Moment bounds for a triangle of two-orbital ions with four electrons

The cluster has six orbitals and four electrons, with model parameters in eV:
- ions A, B and C: orbitals a and b at ε = 0; U = 3, J = 0.7
Each atom has Σ εᵢnᵢ + U Σ nᵢ↑nᵢ↓, plus Kanamori's (U − 5J/2)nᵢnⱼ − 2J Sᵢ·Sⱼ + J(c†ᵢ↑c†ᵢ↓cⱼ↓cⱼ↑ + h.c.) for each pair of its orbitals. The hopping −t Σσ (c†ᵢσ cⱼσ + h.c.) has t = 1.4 for A(a)–B(a), B(a)–C(a) and A(a)–C(a); t = 0.35 for A(b)–B(b), B(b)–C(b) and A(b)–C(b).

E(S) is this finite model's lowest energy with total spin S, measured from 0.9 eV, the rounded minimum without hopping. Do high-degree operators on single atoms or bilinears between atoms give the better lower bound?

Bounds are rounded outwards (lower ones down, upper ones up, after a tiny safety margin that can shift even round values). Gaps and percentages come from the printed numbers.

Writing n(s) for n electrons with spin s, the interacting atoms have these lowest energies at and near their fillings:
- A, B and C: 0(0) at 0; 1(1/2) at 0; 2(0) at 2.3; 2(1) at 0.9; 3(1/2) at 5.5

Without hopping, a lowest state has 1(1/2) on A, 1(1/2) on B and 2(1) on C, at 0.9. With it, numerical eigenvectors give E(0) ≤ −5.1907, E(1) ≤ −4.5763 and E(2) ≤ −2.7999. For certified lower bounds we minimize ⟨H⟩ over symmetric moments that make ⟨X†Y⟩ positive semidefinite for X and Y in one list for the whole cluster, in a state annihilated by Σnᵢ − 4, by the total Sᶻ − S and S⁺, and by operators that lead to an impossible sector. The list always has 1, c, c† and the bilinears within each atom.

One route adds the bilinears between atoms, which gives the D, Q and G conditions. The other makes each interacting atom's density matrix positive, and adds the spin-½ parts of its cubic operators c†cc and quintic ones c†c†ccc, with adjoints, in which just one orbital, a hopping one, appears an odd number of times. For example, with A's orbitals numbered in order, the commutator of c₁↑ with that atom's energy is 3n₁↓c₁↑ + 0.9n₂↑c₁↑ + 1.6n₂↓c₁↑ − 0.7S⁻₂c₁↓ + 0.7c†₁↓c₂↓c₂↑. Spin dressing adds Sᶻc↑ + S⁻c↓, with an ion's spin and another atom's hopping electron.

constraints | moments for each S | seconds | E(0) ≥ | E(1) ≥ | E(2) ≥ | gap/|E(0)|
atomic density matrices | 27, 51, 51 | 0.2 | −7.001 | −5.951 | −2.8001 | 35%
those + cubic | 55, 107, 107 | 0.3 | −5.370 | −4.740 | −2.8001 | 3.5%
those + cubic + quintic | 115, 227, 227 | 0.7 | −5.2155 | −4.6559 | −2.8001 | 0.48%
DQG | 50, 108, 108 | 0.3 | −5.2571 | −4.6060 | −2.8001 | 1.3%
DQG + atomic density matrices | 53, 113, 113 | 0.3 | −5.2571 | −4.6060 | −2.8001 | 1.3%
both routes | 133, 273, 273 | 1.3 | −5.2129 | −4.5952 | −2.8001 | 0.43%
both + spin dressing | 165, 343, 343 | 1.9 | −5.2112 | −4.5936 | −2.8001 | 0.39%

For the singlet, which hopping takes down to −5.19 eV, DQG leaves 2.7 times the gap that the atomic route does. The trial states put the triplet 614.4 meV above the singlet, and the table proves at least 597.1 meV. These are some uncertified optimal moments for S = 0, each rounded on its own, where a hop is Σσ (c†c + h.c.).

mean of | first row | with cubic | DQG | last row | trial state, symmetrized
electrons in A(a) | 0.667 | 0.691 | 0.667 | 0.669 | 0.666
electrons in A(b) | 0.667 | 0.642 | 0.666 | 0.664 | 0.667
spin squared on A | 1.167 | 0.936 | 0.948 | 0.935 | 0.933
hop A(a)–B(a) | 1.333 | 1.250 | 1.247 | 1.256 | 1.262
hop A(b)–B(b) | 1.333 | 1.083 | 1.038 | 1.054 | 1.057
spin product of A and B | −0.583 | −0.468 | −0.474 | −0.468 | −0.467

Scaling every hopping changes the comparison as follows, leaving out S = 2 (within 1 meV throughout).

S | factor | E(S) ≤ | with cubic | gap | DQG | gap
0 | 0.25 | −0.8014 | −0.994 | 24% | −1.030 | 29%
0 | 0.5 | −2.1227 | −2.300 | 8.4% | −2.268 | 6.8%
0 | 2 | −11.8279 | −11.964 | 1.2% | −11.8538 | 0.22%
0 | 4 | −25.5716 | −25.6587 | 0.34% | −25.5824 | 0.042%
1 | 0.25 | −0.7234 | −0.964 | 33% | −0.890 | 23%
1 | 0.5 | −1.8774 | −2.111 | 12% | −1.9616 | 4.5%
1 | 2 | −10.3461 | −10.4366 | 0.87% | −10.3563 | 0.099%
1 | 4 | −22.1438 | −22.1906 | 0.21% | −22.1484 | 0.021%